Band bottom of a body-centred tetragonal array of antidots with space group I4₁/amd

A particle in the infinite continuum has H = −∇²/(4π²) + V. The cell is spanned by perpendicular vectors of lengths 1, 1 and 1.25, with the extra translation (1/2, 1/2, 1/2). With centres in fractional coordinates, V = 5 in balls of radius 0.14 centred at (0, 0, 1/2), (0, 1/2, 1/2), (1/4, 1/4, 1/4) and (1/4, 3/4, 3/4); and V = 0 elsewhere. Bound its least energy E₀.

Bounds are rounded outwards (lower ones down, upper ones up), and each term in a sum's upper bound is rounded up. Percentage widths come from the printed numbers.

The balls fill f = 8×(4π/3)×0.14³/1.25 ≈ 0.073562 of the cell. So ⟨V⟩ ≈ 0.3678, its variance is σ² ≈ 1.7038, and 0 ≤ E₀ ≤ 0.368. Wave vectors are listed in the reciprocal basis, so exp(2πi G·r) is periodic for integers G = (h, j, l) with h + j + l even, and |G|² = h² + j² + 0.64l². The ground state is periodic, and every wave but the constant has kinetic energy t = |G|² ≥ 1.64. Temple's bound is ⟨V⟩ − σ²/(1.64 − ⟨V⟩) ≥ −0.98, no better than min V. Capping all those t at 1.64 lowers H to 1.64 + V minus 1.64 times the projector on the constant. So E is a lower bound if 1.64 + V − E is positive, with harmonic mean at least 1.64. At E = 0.092 that mean is 1/(0.073562/6.548 + 0.926438/1.548) ≈ 1.6401.

The Fourier coefficients are V(G) = V f F S, where F = 3(sin x − x cos x)/x³ at x = 2π|G| × radius, and S is the mean of exp(−2πi G·r) over the centres. Let w sum |V(G)|² over a set of equivalent G, so that by Parseval the w total σ². Among the first shells, it vanishes for (1, 1, 0), (0, 0, 2), (2, 0, 0) and (1, 1, 2). Off the constant, H ≥ t, so by the Schur complement any E below 1.64 with Σ w/(t − E) ≤ ⟨V⟩ − E is a lower bound. Try E = 0.027, with F and w calculated from unrounded values:

G | count | t | x | F | S | w | w/(t − 0.027) ≤
(1, 0, 1) | 8 | 1.64 | 1.13 | 0.879 | −0.5 | 0.2089 | 0.1296
(2, 1, 1) | 16 | 5.64 | 2.09 | 0.626 | 0.5 | 0.2123 | 0.0379
(2, 0, 2) | 8 | 6.56 | 2.25 | 0.576 | 1 | 0.3594 | 0.0551
(1, 0, 3) | 8 | 6.76 | 2.29 | 0.566 | −0.5 | 0.08659 | 0.0129

The remaining 0.8366, or 49% of σ², has t ≥ 8 and adds at most 0.1050. The total, 0.3405, is under ⟨V⟩ − E ≥ 0.3408, so E₀ ≥ 0.027, which is worse than 0.092.

Now keep all waves below t = Λ, and write [g] for a function's matrix in them. Schur's bound subtracts ([V²] − [V]²)/(Λ − E) from [V]. Capping the kinetic energy at Λ replaces [V] by [1/(Λ + V − E)]⁻¹ − Λ + E, since a positive g is at least [1/g]⁻¹. Either way, E is a lower bound if t plus that matrix has no eigenvalue below E.

waves | Λ | Ritz (upper) | Schur | capped | width/(⟨V⟩ − E₀) | time
1 | 1.64 | 0.37 | −0.45 | 0.09 | 172% | 2 ms
15 | 4 | 0.27 | −0.01 | 0.15 | 74% | 3 ms
59 | 8 | 0.219 | 0.174 | 0.186 | 20% | 6 ms
161 | 16 | 0.208 | 0.194 | 0.196 | 7.4% | 28 ms
395 | 29 | 0.2067 | 0.2002 | 0.2009 | 3.6% | 0.2 s
1001 | 52.8 | 0.2053 | 0.2029 | 0.2030 | 1.4% | 2.1 s

So 0.2030 ≤ E₀ ≤ 0.2053. The table's percentages take ⟨V⟩ − E₀ as 0.1625. From 161 waves on, the width falls about as Λ^−1.4. The Ritz state has kinetic energy 0.092, and 2.3% of its weight in the balls, which fill 7.4%.

Second-order perturbation theory has Σw/t ≈ 0.1274 + 0.0376 + 0.0548 + 0.0128, plus at most 0.1046. Its energy, in [0.030, 0.136], is provably too low.

At other strengths:

V scaled by | ⟨V⟩ | capped, one wave | E₀ from 395 waves
−1 | −0.368 | −3.531 | [−0.967, −0.926]
0.25 | 0.092 | 0.053 | [0.0765, 0.0773]
1 | 0.368 | 0.092 | [0.2009, 0.2067]
4 | 1.471 | 0.112 | [0.333, 0.360]